Barta's bound for the Heisenberg model on a wheel of 12 with spokes to alternate sites

For 13 spins 1/2, H = Σ Sᵢ·Sⱼ over 18 bonds: the path 1–2–…–12, 1–12, 1–13, 3–13, 5–13, 7–13, 9–13, 11–13. Bound the lowest energy E with total Sᶻ = 1/2, and the step from E to the lowest energy with Sᶻ = 3/2.

Bounds are rounded outwards (lower ones down, upper ones up) unless marked “about”. Errors and the step's range come from the printed bounds.

Rotating the sublattice {1,3,5,7,9,11} by π about z (Marshall) makes every exchange element −1/2, so E ≥ min Hψ/ψ for any ψ > 0 on the 1716 configurations with 6 spins down. By Lieb–Mattis the ground state has spin (7 − 6)/2 = 1/2, so E is its energy. If a counts antiparallel bonds, ψ = 1 has Hψ/ψ = 4.5 − a. As a is at most 18 and averages 18×2×6×7/(13×12) = 126/13, −13.5 ≤ E ≤ −5.192.

Take ψ = tᵃ with t = 1.27. Exchanging an antiparallel bond's spins adds −½t^(the change in a) to the diagonal energy. The worst configuration at each a:
a | configurations | down spins of the worst | Hψ/ψ
18 | 1 | {1,3,5,7,9,11} | −4.5 − ½(12t⁻³ + 6t⁻⁷) ≥ −7.993
16 | 6 | {2,4,6,8,10,13} | −3.5 − ½(2t⁻¹ + 8t⁻³ + 2t⁻⁵ + 4t⁻⁷) ≥ −6.919
15 | 18 | {1,4,6,8,10,13} | −3 − ½(2t + 2t⁻¹ + 8t⁻³ + 3t⁻⁵) ≥ −7.465
14 | 18 | {1,3,6,8,10,13} | −2.5 − ½(2t + 6t⁻¹ + 6t⁻³) ≥ −7.597
13 | 90 | {1,3,5,8,10,13} | −2 − ½(4t + 7t⁻¹ + 2t⁻³) ≥ −7.785
12 | 169 | {1,3,5,7,10,13} | −1.5 − ½(2t³ + 2t + 8t⁻¹) ≥ −7.968
11 | 222 | {1,3,5,7,9,13} | −1 − ½(t⁷ + 2t + 8t⁻¹) ≥ −8.084
10 | 378 | {1,2,5,7,9,13} | −0.5 − ½(t⁵ + 2t³ + 3t + 4t⁻¹) ≥ −7.681
9 | 352 | {2,3,4,6,8,10} | −½(t⁷ + t³ + 2t + 5t⁻¹) ≥ −6.928
8 | 243 | {1,2,3,7,9,13} | 0.5 − ½(2t⁵ + 2t³ + 2t + 2t⁻¹) ≥ −6.910
7 | 168 | {1,2,3,6,7,13} | 1 − ½(5t³ + 2t) ≥ −5.391
6 | 33 | {2,3,4,8,9,10} | 1.5 − ½(2t⁵ + 4t³) ≥ −5.901
5 | 18 | {1…5,13} | 2 − ½(5t³) ≥ −3.121
So E ≥ −8.084. Raising t worsens the row a = 11, and lowering it a = 18. Numerically, those values of a hold 12% and 16% of the true state's weight.

For comparison, H is the sum of the stars of 3 bonds around {1,3,5,7,9,11}, with the minima −(3 + 2)/4, so E ≥ −6×1.25 = −7.5.

The eigenvector certifies −6.91685 ≤ E ≤ −6.91684. Barta's and Rayleigh's bounds, each optimized, with parameters counted after symmetry and errors relative to that upper end:
  tᵃ (1 parameter): −8.033 (16%) and −6.578 (4.9%)
  a factor per bond and site (4 parameters): −7.471 (8.0%) and −6.778 (2.0%)
  + pairs at distance 2 (8 parameters): −7.330 (6.0%) and −6.851 (0.95%)
  + all pairs (10 parameters): −7.208 (4.2%) and −6.869 (0.69%)
Rayleigh's best t is about 1.397, and at its unrounded value Barta's bound is about −10.4.

With 5 spins down, such functions give [−6.519, −6.174]. So by them alone the step lies between −6.519 + 6.869 = 0.35 and −6.174 + 7.208 = 1.034. That sector's eigenvector certifies [−6.19399, −6.19398], and the two eigenvectors narrow the difference to [0.72285, 0.72287].